Lehmann's bounds on three ¹A₁ levels of HeH₄⁴⁺ (zigzag, R = 2 bohr)

Two electrons move in the continuum around fixed nuclei: H(1), H(2), He, H(3) and H(4) form a planar zigzag with bonds R and angles of 120°, where R = 2. In atomic units Ĥ = h₁ + h₂ + 1/r₁₂, with h = −∇²/2 − 1/r_H(1) − 1/r_H(2) − 2/r_He − 1/r_H(3) − 1/r_H(4). Energies omit the nuclear repulsion, 2·1/2 + 2·2/2 + 1/3.464 + 2·2/3.464 + 2·1/5.292 + 1/6.928 ≈ 4.966. The point group is C2v, with H(1) at (0, −3.46, −0.33), H(2) at (0, −1.73, 0.67) and He at (0, 0, −0.33) and the others placed by symmetry. In the sector ¹A₁ (totally symmetric), the levels are E₀ ≤ E₁ ≤ …, with each multiplet counted once. Enclose the lowest few together.

Energy bounds are rounded outwards (lower ones and ρ down, upper ones up), and certified gaps are rounded up. Heights above E₀ and their percentages come from the printed bounds.

The states of h below −0.738 are counted by the eigenvalues above 1 of its Birman–Schwinger kernel. Expanding that in 1925 Sturmians, with a bound on the rest, shows that eigenvalue number 34 is at most 0.987, so there are only 33: 14×a₁ + 8×b₂ + 7×b₁ + 4×a₂. Gaussian orbitals |i⟩ approximate those, and 2×b₂ + 3×a₁ + b₁ more allow for correlation. Bounds on their residuals prove h ≥ Σ eᵢ|i⟩⟨i| − 0.738(1 − P), where P projects on all 39. These are the main ones used below, with their radius about the centre of charge, their mean inverse distance from each kind of centre (which shows where they sit) and their e:

orbital | √⟨r²⟩ | ⟨1/r_H(1)⟩ | ⟨1/r_H(2)⟩ | ⟨1/r_He⟩ | e
1a₁ | 0.922 | 0.29 | 0.52 | 1.97 | −3.597
1b₂ | 2.18 | 0.38 | 0.73 | 0.54 | −2.413
2a₁ | 2.29 | 0.38 | 0.71 | 0.64 | −2.299
3a₁ | 2.63 | 0.43 | 0.43 | 0.51 | −1.898
4a₁ | 2.9 | 0.39 | 0.34 | 0.59 | −1.563
5a₁ | 3.2 | 0.36 | 0.50 | 0.39 | −1.391
6a₁ | 3.2 | 0.27 | 0.38 | 0.44 | −1.276

Without repulsion a configuration has its bare energy, the sum of its e. A state with an electron outside P is only known to lie above −3.597 − 0.738 = −4.335, a ceiling on every bound from these orbitals. Bazley's projection restores part of the repulsion: by Cauchy–Schwarz, 1/r₁₂ is at least the operator that is (Q r₁₂ Q)⁻¹ on a set Q of configurations and 0 elsewhere, so that replacement lowers every level.

Alone in Q, a configuration is lifted by 1/⟨r₁₂⟩, which is less than its true ⟨1/r₁₂⟩, while the others stay at their bare energies. The lowest few are:

sector | configuration | bare | ⟨r₁₂⟩ | bare + 1/⟨r₁₂⟩ | ⟨1/r₁₂⟩
¹A₁ | (1a₁)² | −3.597 − 3.597 = −7.194 | 1.115 | −6.30 | 1.23
¹A₁ | 1a₁ 2a₁ | −3.597 − 2.299 = −5.896 | 2.292 | −5.46 | 0.612
¹A₁ | 1a₁ 3a₁ | −3.597 − 1.898 = −5.495 | 2.499 | −5.09 | 0.532
¹A₁ | 1a₁ 4a₁ | −3.597 − 1.563 = −5.160 | 2.701 | −4.79 | 0.539
¹A₁ | 1a₁ 5a₁ | −3.597 − 1.391 = −4.988 | 3.104 | −4.67 | 0.401
¹A₁ | 1a₁ 6a₁ | −3.597 − 1.276 = −4.873 | 3.162 | −4.56 | 0.437
¹A₁ | (1b₂)² | −2.413 − 2.413 = −4.826 | 2.716 | −4.46 | 0.546

That projection supplies a ρ ≤ Eₙ. Take the lowest n Ritz functions ψ of K correlated Gaussians, with upper bounds λ and residuals r = (Ĥ − λ)ψ. If their matrix of (Ĥ − x)(Ĥ − ρ) has k negative eigenvalues, then at least k levels lie between x and ρ, so Eₙ₋ₖ > x. That is Lehmann's bound. Even with half its kinetic energy, h is certified to stay above −6.8. So with T the electrons' kinetic energy and any s > 0, Ĥ + c ≥ (T + s)/2 for c = 13.6 + s/2. Dividing the product by Ĥ + c gives a weighted bound, in which (ρ + c)μ takes the place of ‖r‖² when x is near λ, for a certified μ ≥ 2⟨r|(T + s)⁻¹|r⟩. For comparison, "one by one" estimates the gap from applying that to single functions from the top down, each taking as its ρ the better of the result for the level above and Bazley's bound on it.

¹A₁ has 17·18/2 (a₁⊗a₁) + 10·11/2 (b₂⊗b₂) + 8·9/2 (b₁⊗b₁) + 4·5/2 (a₂⊗a₂) = 254 configurations. With Q made from the lowest orbitals:

orbitals | size of Q | E₀ ≥ | E₁ ≥ | E₂ ≥ | E₃ ≥
1 | 1 | −6.298 | −5.896 | −5.495 | −5.160
2 | 2 | −6.296 | −5.896 | −5.495 | −5.160
3 | 4 | −6.277 | −5.495 | −5.413 | −5.160
4 | 7 | −6.275 | −5.415 | −5.160 | −5.066
6 | 10 | −6.271 | −5.415 | −5.160 | −5.063
9 | 18 | −6.254 | −5.407 | −5.064 | −4.988
13 | 38 | −6.251 | −5.396 | −5.055 | −4.731
33 | 179 | −6.239 | −5.390 | −5.046 | −4.716
36 | 211 | −6.218 | −5.385 | −5.042 | −4.706
39 | 254 | −6.197 | −5.373 | −5.037 | −4.693

Take n = 3, ρ = −4.693, s = 5 and c = 16.1. In brackets is each Ritz value's gap to its weighted lower bound, with both rounded outwards:

K | λ₀ | λ₁ | λ₂ | seconds
6 | −6.022 (4.630) | −5.173 (3.059) | −4.853 (2.380) | 0.5
12 | −6.085 (1.041) | −5.282 (1.345) | −4.949 (1.419) | 0.9
24 | −6.112 (0.146) | −5.314 (0.767) | −4.988 (0.799) | 2.2
48 | −6.118 (0.030) | −5.326 (0.108) | −5.005 (0.241) | 6.4
96 | −6.1195 (0.0054) | −5.329 (0.023) | −5.009 (0.048) | 20
192 | −6.11985 (0.00076) | −5.3303 (0.0032) | −5.0101 (0.0072) | 72

At K = 192, the certified gaps compare with the estimates from the matrix's diagonal alone:

level | ‖r‖²/(ρ − λ) | unweighted gap | μ(ρ + c)/(ρ − λ) | weighted gap | one by one
E₀ | 0.252/1.42685 ≈ 0.18 | 0.18 | 9.44×10⁻⁵·11.407/1.42685 ≈ 0.00075 | 0.00076 | 0.0013
E₁ | 0.316/0.6373 ≈ 0.50 | 0.71 | 0.000170·11.407/0.6373 ≈ 0.0030 | 0.0032 | 0.0060
E₂ | 0.326/0.3171 ≈ 1.0 | 0.82 | 0.000199·11.407/0.3171 ≈ 0.0072 | 0.0072 | 0.0072

level | leading configurations (uncertified) | best enclosure | height above E₀
E₀ | (1a₁)² 90%, 1a₁ 2a₁ 7% | [−6.12061, −6.11985] | —
E₁ | 1a₁ 2a₁ 77%, 1a₁ 3a₁ 8% | [−5.3335, −5.3303] | [0.78635, 0.79031] (±0.25%)
E₂ | 1a₁ 3a₁ 80%, 1a₁ 2a₁ 8% | [−5.0173, −5.0101] | [1.10255, 1.11051] (±0.36%)